Bounds from the relative motion of a pair: 5 spin-polarized electrons in a 3D trap at coupling 2.8

In the 3D continuum and in oscillator units, 5 spin-polarized electrons have H = Σ (pᵢ² + rᵢ²)/2 + Σ 2.8/rᵢⱼ, with ten pairs. Bound the lowest energy E.

Final and intermediate bounds are rounded outwards (lower ones down, upper ones up), with their coefficients rounded in the safe direction. Gaps come from the printed bounds.

1. Hall and Post's identity. Σ pᵢ² = ((Σ pᵢ)² + Σ (pᵢ − pⱼ)²)/5, and the same holds for positions. So H is the centre of mass, at 3/2, plus 2/5 of a sum over pairs of h = −∇² + r²/4 + 7/r. All 10 pairs are odd in r.

2. The pair. If φu > 0 and Q = r(h − ε)(φu)/φ ≥ 0, then h ≥ ε at that angular momentum, by Barta's inequality. The polynomial u is the series solution of Q = 0, cut off and rounded down.
Odd pairs are lowest at ℓ = 1.
ε = 5.40, φ = r·exp(−0.185r²): Q = −ru″ − (4 − 0.74r²)u′ + (7 − 3.55r + 0.1131r³)u.
Then u = 1 + 1.7r gives Q ≥ 0.2 + 8.35r − 4.78r² + 0.113r³ + 0.192r⁴ ≥ r(r − 2.692)²(1.1467 + 0.192r), term by term.
ε = 5.55, φ = r·exp(−0.225r²): Q = −ru″ − (4 − 0.9r²)u′ + (7 − 3.3r + 0.0475r³)u.
Then u = 1 + 1.75r + 0.895r² gives Q ≥ 2.065r² − 1.295r³ + 0.08312r⁴ + 0.04251r⁵ ≥ r²(r − 2.601)²(0.30425 + 0.04251r), term by term.
The first polynomial gives E ≥ 3/2 + 4·5.40 = 23.1, and the last E ≥ 3/2 + 4·5.55 = 23.7.

3. A tangent instead. 1/r is convex in r², so 1/r ≥ 3/(2d) − r²/(2d³) for any d > 0, which leaves a solvable oscillator. The sum of rᵢⱼ² is the particle number times the sum of squared distances from the centre of mass, so only the relative modes soften, to a frequency Ω. Here Ω² = 1 − 14/d³ and the constant is 42/d. Filling shells, the relative modes give at least 11Ω. At and near the optimized d:
d = 2.6: Ω = √(1 − 14/2.6³) ≥ 0.4510 and E ≥ 3/2 + 11·0.4510 + 42/2.6 ≥ 22.61
d = 2.9: Ω = √(1 − 14/2.9³) ≥ 0.6526 and E ≥ 3/2 + 11·0.6526 + 42/2.9 ≥ 23.16
d = 3.6: Ω = √(1 − 14/3.6³) ≥ 0.8366 and E ≥ 3/2 + 11·0.8366 + 42/3.6 ≥ 22.36

4. A trial state. Fill the unit oscillator's orbitals, labelled by Cartesian quanta: (0,0,0) (1,0,0) (0,1,0) (0,0,1) (1,1,0) for all spins parallel. The pair distribution follows from the form factors ⟨a|e^(ik·r)|b⟩, quoted without e^(−x/2), where x = k²/2. Each mode contributes the Laguerre polynomial Lₙ(y) on the diagonal, and the squared modulus (m!/n!)y^(n−m)[Lₘ^(n−m)(y)]² between m < n quanta, with y half the square of that component of k. The squared form factors between different orbitals average to x/3 for (0,0,0)(1,0,0), (0,0,0)(0,1,0), (0,0,0)(0,0,1); x²/15 for (0,0,0)(1,1,0), (1,0,0)(0,1,0), (1,0,0)(0,0,1), (0,1,0)(0,0,1); x/3 − 2x²/15 + x³/35 for (1,0,0)(1,1,0), (0,1,0)(1,1,0); x³/105 for (0,0,1)(1,1,0).
Averaged over directions, the square of the diagonal form factors' sum is 25 − 50x/3 + 53x²/15 − 26x³/105 + x⁴/105.
Exchange removes the sum of all squared moduli, 5 + 19x²/15 + 2x³/105 + x⁴/105.
Halving the rest, Σ⟨e^(ik·rᵢⱼ)⟩ = (10 − 25x/3 + 17x²/15 − 2x³/15)e^(−x). By Fourier transformation, xʲe^(−x) adds to ⟨rˢ⟩ the Gaussian's value times (−s/2)(1 − s/2)…(j − 1 − s/2).
In Σ⟨1/rᵢⱼ⟩ the powers of x count as 1, 1/2, 3/4, 15/8 times √(2/π), which gives (10 − 25/6 + 0.85 − 1/4)·√(2/π) ≤ 5.1331.
No particle can lose a quantum, so the centre of mass is in its ground state, and the relative motion has the oscillator energy 5 + 6 = 11, half of it kinetic.

5. The upper bound. Stretching only the relative coordinates by t gives ⟨H⟩ ≤ 3/2 + 11/(2t²) + 11t²/2 + 14.373/t. At t = 1.3, E ≤ 25.11.

Result: 23.7 ≤ E ≤ 25.11. Relative to the trial energy's rise above the free level, 25.11 − 25/2 = 12.61, the gaps are 15.9% (first polynomial), 11.2% (last polynomial) and 15.5% (tangent). The pair's numerical solution, which guided each ε, would raise 23.7 to 23.92 (uncertified).

Second case. 5 spin-polarized electrons have H = Σ (pᵢ² + rᵢ²)/2 + Σ 4/rᵢⱼ, with ten pairs.

1. Hall and Post's identity. Σ pᵢ² = ((Σ pᵢ)² + Σ (pᵢ − pⱼ)²)/5, and the same holds for positions. So H is the centre of mass, at 3/2, plus 2/5 of a sum over pairs of h = −∇² + r²/4 + 10/r. All 10 pairs are odd in r.

2. The pair.
Odd pairs are lowest at ℓ = 1.
ε = 6.43, φ = r·exp(−0.165r²): Q = −ru″ − (4 − 0.66r²)u′ + (10 − 4.78r + 0.1411r³)u.
Then u = 1 + 2.5r gives Q ≥ 20.2r − 10.3r² + 0.141r³ + 0.352r⁴ ≥ r(r − 2.993)²(2.2480 + 0.352r), term by term.
ε = 6.58, φ = r·exp(−0.205r²): Q = −ru″ − (4 − 0.82r²)u′ + (10 − 4.53r + 0.0819r³)u.
Then u = 1 + 2.5r + 2.04r² gives Q ≥ 0.07r + 11.12r² − 5.814r³ + 0.2047r⁴ + 0.1670r⁵ ≥ r²(r − 3.023)²(1.2143 + 0.1670r), term by term.
ε = 6.670, φ = r·exp(−0.235r²): Q = −ru″ − (4 − 0.94r²)u′ + (10 − 4.32r + 0.0291r³)u.
Then u = 1 + 2.5r + 2.068r² + 0.6794r³ gives Q ≥ 0.0008r² + 1.7771r³ − 0.94635r⁴ + 0.060178r⁵ + 0.019770r⁶ ≥ r³(r − 3.11)²(0.1831 + 0.019770r), term by term.
The first polynomial gives E ≥ 3/2 + 4·6.43 = 27.22, and the last E ≥ 3/2 + 4·6.670 = 28.18.

3. A tangent instead. Here Ω² = 1 − 20/d³ and the constant is 60/d. Filling shells, the relative modes give at least 11Ω. At and near the optimized d:
d = 2.8: Ω = √(1 − 20/2.8³) ≥ 0.2981 and E ≥ 3/2 + 11·0.2981 + 60/2.8 ≥ 26.20
d = 3.1: Ω = √(1 − 20/3.1³) ≥ 0.5732 and E ≥ 3/2 + 11·0.5732 + 60/3.1 ≥ 27.16
d = 3.9: Ω = √(1 − 20/3.9³) ≥ 0.8141 and E ≥ 3/2 + 11·0.8141 + 60/3.9 ≥ 25.83

4. A trial state. As in the last case.

5. The upper bound. Stretching only the relative coordinates by t gives ⟨H⟩ ≤ 3/2 + 11/(2t²) + 11t²/2 + 20.533/t. At t = 1.37, E ≤ 29.75.

Result: 28.18 ≤ E ≤ 29.75. Relative to the trial energy's rise above the free level, 29.75 − 25/2 = 17.25, the gaps are 14.7% (first polynomial), 9.1% (last polynomial) and 15.0% (tangent). The pair's numerical solution would raise 28.18 to 28.29 (uncertified).